Delsarte–Yudin and Cohn–Woo three-point bounds for 66 particles on the sphere S⁷ with the long-range repulsion −r^(3/2)

N = 66 classical particles lie on the unit sphere in ℝ⁸, and r is the chord between two. The energy E sums −r^(3/2) over all 2145 pairs, and E₀ is its minimum.

Bounds are rounded outwards (lower ones down, upper ones up). The percentages that pairs and triples leave or close come from the printed bounds.

With t = x·y = 1 − r²/2, a pair has f(t) = −(2 − 2t)^(3/4). The zonal polynomials of S⁷ are P₁ = t, P₂ = (8t² − 1)/7, P₃ = (10t³ − 3t)/7, P₄ = (40t⁴ − 20t² + 1)/21, P₅ = (56t⁵ − 40t³ + 5t)/21, … By the addition theorem, each structure factor S_k = 1 + (1/33) Σ_pairs P_k(t) is a sum of squares. For h = Σ c_k P_k,
E = 2178 c₀ − 33 h(1) + Σ_pairs (f − h) + 33 Σ_(k≥1) c_k S_k,
so E₀ ≥ 2178 c₀ − 33 h(1) if h ≤ f and c₁, c₂, … ≥ 0.

Where should h touch f? The uniform moments are ⟨t^j⟩ = 0, 1/8, 0, 3/80, 0, … If S₁ to S_m vanished, a particle's 65 partners would have Σ t^j = 66⟨t^j⟩ − 1 = −1, 29/4, −1, 59/40, −1, … up to j = m. Rule m, the Gauss or Radau quadrature for these sums, puts w partners at each root t of a polynomial. As f's derivatives are nonnegative, its Hermite interpolant there is an h ≤ f. Each has c_k ≥ 0, and proves E₀ ≥ 33 Σ w f. The last column is the rule's own 1 + Σ w P_(m+1)(t), which no real configuration can make negative. All entries are calculated from the unrounded t and w.
m | polynomial | t (w) | f(t) | lower bound | S_(m+1)
1 | 65t + 1 | −0.015 (65) | −1.701 | −3649.0 | −8.3
2 | (t + 1)(256t − 25) | −1 (6.69), 0.098 (58.31) | −2.828, −1.557 | −3620.72 | −8.1
3 | 228t² + 28t − 25 | −0.398 (28.06), 0.275 (36.94) | −2.162, −1.321 | −3612.514 | −1.1
4 | (t + 1)(250t² + 6t − 25) | −1 (0.83), −0.328 (31.14), 0.304 (33.03) | −2.828, −2.081, −1.281 | −3612.095 | 0.37
At m = 5, 110t³ + 140t² − 5t − 14 has a root outside (−1, 1). Rule 4 has S₆ = 3.3, S₇ = 0.027, S₈ = 1.0, S₉ = 0.24, S₁₀ = 2.1, and nothing negative up to k = 18, so by duality those degrees add nothing.

For an explicit h of degree 4, round the nodes to −1, −0.3, −0.3, 0.3, 0.3 (doubled where h is tangent). Calculated unrounded and shown to 6 decimals, f's divided differences are
order 0: −2.828427, −2.047529, −2.047529, −1.287052, −1.287052
order 1: 1.115569, 1.181267, 1.267462, 1.378984
order 2: 0.093854, 0.143658, 0.185871
order 3: 0.038311, 0.070354
order 4: 0.024648
h = −2.828427 + 1.115569(t + 1) + 0.093854(t + 1)(t + 0.3) + 0.038311(t + 1)(t + 0.3)² + 0.024648(t + 1)(t + 0.3)²(t − 0.3)
= −1.681919 + 1.26113t + 0.160328t² + 0.070354t³ + 0.024648t⁴
= −1.660954 + 1.282236 P₁ + 0.151071 P₂ + 0.049248 P₃ + 0.01294 P₄.
Here f − h = (t + 1)(t + 0.3)²(t − 0.3)² f⁽⁵⁾(ξ)/120 ≥ 0, h(1) = −0.16546 and E₀ ≥ −3612.10.

Could real particles follow rule 4? Call its shells A, B, C. The polynomials ℓ_a = Σ ℓ_ak P_k that are 1 on shell a and 0 on the others are 0.0285 + 0.0274 P₁ + 0.9989 P₂, 0.4222 − 1.6365 P₁ − 2.0587 P₂, 0.5492 + 1.6091 P₁ + 1.0598 P₂. Sums of their products would be uniform averages, so a pair in shell c, at t, would carry 66 Σ ℓ_ak ℓ_bk P_k(t)/n_k − ℓ_a(1)δ_bc − ℓ_b(1)δ_ac triangles with the other sides a and b, where n_k = 1, 8, 35 counts harmonics. The table uses the unrounded t and ℓ, and takes each triangle on one of its sides.
ab on c | Gram determinant | count
AA on A | −4 | −0.181
AB on A | −1.765 | 0.56
AC on A | −0.484 | −0.551
BB on A | −0.432 | −2.336
BC on A | −0.001 | 32.915
CC on A | −0.371 | 0.668
BB on B | 0.605 | 10.899
BC on B | 0.757 | 19.303
CC on B | 0.646 | 12.853
CC on C | 0.778 | 19.899
The count is negative for AA on A, AC on A and BB on A. The count is positive, although a negative determinant forbids the triangle, for AB on A, BC on A and CC on A.

For three distinct particles x, y, z let u = x·y, v = x·z, p = y·z − uv and q = (1 − u²)(1 − v²). The zonal polynomials of the azimuths about x become Q₀ = 1, Q₁ = p, Q₂ = (7p² − q)/6, Q₃ = (3p³ − pq)/2, Q₄ = (33p⁴ − 18p²q + q²)/16, Q₅ = (143p⁵ − 110p³q + 15pq²)/48, … Averaged over triples, M_k[i, j] = 64⟨u^i v^j Q_k⟩ + ⟨u^(i+j) (1 − u²)^k⟩ is positive semidefinite, by the same addition theorem, and the Gram determinant requires q ≥ p². A semidefinite program adds this up to total degree D, and interval arithmetic verifies its bound.
D | moments | nearest shells t (w) with w > 0.06, uncertified | lower bound | seconds
8 | 40 | −1 (0.4), −0.94 (0.6), −0.32 (31.1), 0.21 (0.5), 0.31 (32.3) | −3612.083 | 0.2
10 | 66 | …, −0.81 (0.4), −0.33 (30.2), −0.12 (1.2), 0.31 (32.5), 0.52 (0.1) | −3612.071 | 0.3
12 | 101 | …, −0.73 (0.3), −0.54 (1.5), −0.31 (29.8), 0.15 (1.2), 0.31 (31.6) | −3612.0646 | 2.4
14 | 146 | …, −0.59 (1.2), −0.32 (29.8), −0.1 (0.5), 0.21 (2.7), 0.31 (30) | −3612.0596 | 2.7
16 | 203 | −1 (0.7), −0.6 (1.2), −0.31 (30.3), 0.18 (1.8), 0.31 (31) | −3612.0588 | 12

The best of 469 numerical descents has, numerically, 21 kinds of site, with t from −1 to 0.517. Its verified energy gives −3612.0588 ≤ E₀ ≤ −3611.9669. Random positions average −3561.34, so the correlation energy (the amount that the upper bound saves) is 50.63. Pairs alone leave 0.25% of the correlation energy. Triples close 9.4% of that at D = 8, 18.7% at D = 10, 23.7% at D = 12, 27.6% at D = 14 and 28.3% at D = 16, leaving 0.18%.

At D = 10 the gain over pairs (uncertified) falls to 95% without M₀, 13% without M₁, 29% without M₂ and 24% without M₃. It stays above 95% without any one of q ≥ p², M₄ and M₅. At D = 16, S₁ to S₆ are 0, 0, 0, 0.040, 0.43, 3.1 in the relaxed optimum (where 0 means under 10⁻⁴) and 1.9×10⁻⁹, 0.00063, 0.0042, 0.13, 0.52, 2.9 in the trial. On the trial, the certificate's slack comes from M₃ (36%), M₂ (26%), penalized triangles (21%), M₄ (10%), M₁ (6%) and smaller terms (1%).